Bounds from concavity in the Hubbard model with exchange on a chain with four-rings and five sites per cell at n = 1

Spin-½ electrons move on an infinite one-dimensional lattice with sites A, B, C, D and E in each cell. Each cell's bonds, with the far end's cell offset in brackets, are of four types:
  α: A–B, A–D
  β: A–C, A–E(1)
  γ: B–E, D–E, B–C(1), D–C(1)
  δ: C–E
Coordination numbers are 4 for A, C and E, and 3 for B and D.

  H = Σ_bonds [−t T_ij + J S_i·S_j] + Σ_sites (U/2) q_i²,

with T_ij = Σ_σ (c†_iσ c_jσ + h.c.), q_i = n_i − 1 and S_i the spin at i. Here t = 1, J = 0.4 and U = 6. There is n = 1 electron per site, and e is the ground-state energy per site. What do energy bounds at other values of U prove about w = ⟨∂H/∂U⟩ per site, in any ground state at U = 6?

Bounds on e and w are rounded outwards (lower ones down, upper ones up). Gaps come from the printed numbers.

Here w = 0.1⟨q_i² on A⟩ + 0.2⟨q_i² on B and D⟩ + 0.2⟨q_i² on C and E⟩, averaged over equivalent terms. The ground state at U = 6 is a trial state at any other U, so e(U) ≤ e(6) + (U − 6)w. A lower bound at a larger U therefore limits w from below, and one at a smaller U from above.

Lower bounds come from Anderson's argument. In a symmetry-averaged state equivalent terms have equal means, so one cell of H has the same mean as any cluster operator h with the same total coefficient for each type of term. That mean is at least the lowest level of h over all particle numbers. The equivalent sites are B ~ D and C ~ E. The coefficients are optimized on the sites A0 B0 C0 E0, and then on A0 B0 C0 D0 E0 A1 C1 E1, there with T_ij and S_i·S_j allowed on further pairs, in 8 s a point. Sites are named by position, so B1 is site B of cell 1. Upper bounds are from matrix-product states of bond dimension up to 56. The gap between the two is given relative to the energy that the upper bound gains over uncorrelated sites, filled at random so as to minimize just the on-site terms. These have energy 0.

At U = 6, with sites numbered from 1 as listed, the coefficients on four sites round to
  h = −2 T_12 − 2 T_13 − 4 T_24 − T_34 + 0.8 S_1·S_2 + 0.8 S_1·S_3 + 1.6 S_2·S_4 + 0.4 S_3·S_4 + 3 q_1² + 6 q_2² + 1.75 q_3² + 4.25 q_4².
With 0, 1, 2, … electrons the lowest levels are about 15.00, 5.25, −2.19, −5.65, −8.302, −5.65, −2.19, 5.25, 15.00. The proved minimum gives e ≥ −8.3022/5 ≥ −1.661.

At U = 12, the coefficients on four sites round to
  h = −2 T_12 − 2 T_13 − 4 T_24 − T_34 + 0.8 S_1·S_2 + 0.8 S_1·S_3 + 1.6 S_2·S_4 + 0.4 S_3·S_4 + 6 q_1² + 12 q_2² + 3.73 q_3² + 8.27 q_4².
The levels are about 30.00, 15.05, 4.63, −1.69, −6.108, −1.69, 4.63, 15.05, 30.00. The proved minimum gives e ≥ −6.1080/5 ≥ −1.222.

The table's other lower bounds, including all those on 8 sites, come from separate certificates that are not shown. Unless stated otherwise, what follows uses the better lower bound in each row.
U | lower bound, 4 sites | lower bound, 8 sites | upper bound | gap
0 | −2.620 | −1.563 | – | –
1.5 | −2.305 | −1.296 | – | –
3 | −2.046 | −1.097 | −1.005 | 9.2%
4.5 | −1.834 | −0.952 | – | –
6 | −1.661 | −0.844 | −0.782 | 7.9%
9 | −1.402 | −0.699 | – | –
12 | −1.222 | −0.609 | −0.572 | 6.5%
18 | −0.995 | −0.506 | – | –
24 | −0.862 | −0.450 | – | –

The chords from U = 6 are:
  to 0: w ≤ (−0.782 + 1.563)/6 ≤ 0.131
  to 1.5: w ≤ (−0.782 + 1.296)/4.5 ≤ 0.115
  to 3: w ≤ (−0.782 + 1.097)/3 ≤ 0.105
  to 4.5: w ≤ (−0.782 + 0.952)/1.5 ≤ 0.114
  to 9: w ≥ (−0.699 + 0.782)/3 ≥ 0.027
  to 12: w ≥ (−0.609 + 0.782)/6 ≥ 0.028
  to 18: w ≥ (−0.506 + 0.782)/12 ≥ 0.023
  to 24: w ≥ (−0.450 + 0.782)/18 ≥ 0.018
So 0.028 ≤ w ≤ 0.105, from U = 12 and 3. The trial state has 0.055 (uncertified). With four sites the range is −0.005 to 0.307. The short chord to 9 is not the best, and over so small a step the gap 0.062 amounts to 0.021 in w.

At U = 3 the best chords go to 6 and 0: w ≥ (−0.844 + 1.005)/3 ≥ 0.053 and w ≤ (−1.005 + 1.563)/3 ≤ 0.186, against 0.100 in the trial state.
At U = 12 the best chords go to 18 and 9: w ≥ (−0.506 + 0.572)/6 ≥ 0.011 and w ≤ (−0.572 + 0.699)/3 ≤ 0.043, against 0.022 in the trial state.
Thus w falls by at least 0.01 from U = 3 to 12. Concavity also fills in the table: e(7.5) is at least the average of −0.844 and −0.699, so at least −0.772, and at most −0.782 + 1.5 × (0.105) ≤ −0.624.